Bounds on the outer moments of Ar¹⁶⁺ in its 2¹P state

Ar¹⁶⁺ has H = −½∇₁² − ½∇₂² − 18/r₁ − 18/r₂ + 1/r₁₂, in atomic units, in the continuum, with a fixed nucleus. ψ is its lowest ¹P state of odd parity, 2¹P. Enclose ⟨r₁³ + r₂³⟩ and ⟨r₁⁴ + r₂⁴⟩, using Hylleraas trial functions φ: exponentials times polynomials in r₁, r₂ and r₁₂, integrated in interval arithmetic. Bounds are rounded outwards. Widths are taken from the printed bounds; other table entries, intermediate steps and diagnostics use unrounded values.

Temple's L is rounded down. The table's values of τ are rounded up.

Dropping the repulsion lowers every level, so the second ¹P level of Ar¹⁶⁺ is above the bare 1s3p energy, β = −162(1 + 1/9) = −180. The 286-term function has the energy U = −197.97792076 and variance 0.000379, so Temple gives L = U − 0.000379/17.98 ≈ −197.9779419.

φ = z₂ exp(−18r₁ − 8.5r₂) + (1 ↔ 2) has E ≈ −197.967935, so by Eckart its angle to the 2¹P state has tan θ ≤ τ = √((E − L)/(β − E)) = √(0.010007/17.968) ≈ 0.02360. Expanding ⟨ψ|A|φ⟩ about either state shows that their means differ by at most τ(Δ + Δ_ψ), with Δ and Δ_ψ the standard deviations of A in φ and ψ. For A ≥ 0, Cauchy–Schwarz also gives Weinhold's ⟨A⟩ ≥ (a − τΔ)²/(a(1 + τ²)). The gap limits Δ_ψ: Aψ holds the excitation energy ½⟨|∇A|²⟩, so Δ_ψ² ≤ ⟨|∇A|²⟩/(2(β − U)). That needs higher moments m_n = ⟨r₁ⁿ⟩. Since H ≥ −162 − 18/r₁, the same identity for r₁^(n/2) gives I m_n ≤ 18m_(n−1) + n²m_(n−2)/8, with the ionization energy I ≥ 35.97. From the largest function's m₁ ≤ 0.1896 and m₂ ≤ 0.05709, m₃ ≤ (18×0.05709 + (9/8)×0.1896)/35.97 ≈ 0.0345, m₄ ≤ (18×0.0345 + 2×0.05709)/35.97 ≈ 0.0205, m₅ ≤ (18×0.0205 + (25/8)×0.0345)/35.97 ≈ 0.0133 and m₆ ≤ (18×0.0133 + (9/2)×0.0205)/35.97 ≈ 0.00923.

For A = r₁³ + r₂³, φ's direct term is 0.04403 and its exchange term 0, so the mean is a ≈ 0.04403, with Δ = 0.06667. Here ⟨|∇A|²⟩ = 18m₄, so Δ_ψ² ≤ 9×0.0205/17.98, and ⟨A⟩ ≤ 0.04403 + 0.02360×(0.06667 + 0.1013) ≈ 0.04800. From below, ⟨A⟩ ≥ (0.04403 − 0.02360×0.06667)²/(0.04403×1.0006) ≈ 0.04091.

For A = r₁⁴ + r₂⁴, φ's direct term is 0.02033 and its exchange term 0, so the mean is a ≈ 0.02033, with Δ = 0.04957. Here ⟨|∇A|²⟩ = 32m₆, so Δ_ψ² ≤ 16×0.00923/17.98, and ⟨A⟩ ≤ 0.02033 + 0.02360×(0.04957 + 0.09063) ≈ 0.02364. From below, ⟨A⟩ ≥ (0.02033 − 0.02360×0.04957)²/(0.02033×1.0006) ≈ 0.01804.

Each row takes the same L, and all terms up to a total degree, with the exponents (18, 8.5) from degree 1 and (20, 11) from degree 6. The coefficients minimize E, but at degree 1 they are then rounded to two digits:
degree | terms | seconds | E − L | τ | ⟨r₁³ + r₂³⟩ in φ | in ψ | ⟨r₁⁴ + r₂⁴⟩ in φ | in ψ
0 | 1 | 0.68 (mostly shared set-up) | 0.0100 | 0.0236 | 0.04403 | [0.0409, 0.0480] | 0.02033 | [0.0180, 0.0237]
1 | 4 | 0.13 | 0.00441 | 0.0157 | 0.04461 | [0.0425, 0.0473] | 0.02069 | [0.0191, 0.0230]
2 | 10 | 0.22 | 0.00119 | 0.00814 | 0.04458 | [0.0434, 0.0460] | 0.02067 | [0.0198, 0.0219]
3 | 20 | 0.28 | 0.000316 | 0.00420 | 0.04456 | [0.0439, 0.0453] | 0.02065 | [0.0202, 0.0213]
4 | 35 | 0.51 | 0.000101 | 0.00238 | 0.044558 | [0.04423, 0.04496] | 0.020652 | [0.02041, 0.02099]
6 | 84 | 2.9 | 2.21×10⁻⁵ | 0.00111 | 0.044557 | [0.04440, 0.04475] | 0.020651 | [0.02053, 0.02081]
8 | 165 | 8.0 | 2.12×10⁻⁵ | 0.00109 | 0.044558 | [0.04441, 0.04475] | 0.020651 | [0.02054, 0.02081]
10 | 286 | 22 | 2.11×10⁻⁵ | 0.00109 | 0.044558 | [0.04441, 0.04475] | 0.020651 | [0.02054, 0.02081]

The last intervals are 0.76% and 1.3% of their middles wide. From degree 6 on, most of E − L is Temple's own gap U − L, so that only a better L would help much. The largest function's spreads are 0.0674 and 0.0503, against the bounds on Δ_ψ of 0.102 and 0.0907. What follows uses the last row. The recursion alone overshoots m₃ about 1.5-fold and m₄ 2.0-fold, but it only enters under a square root and multiplied by τ.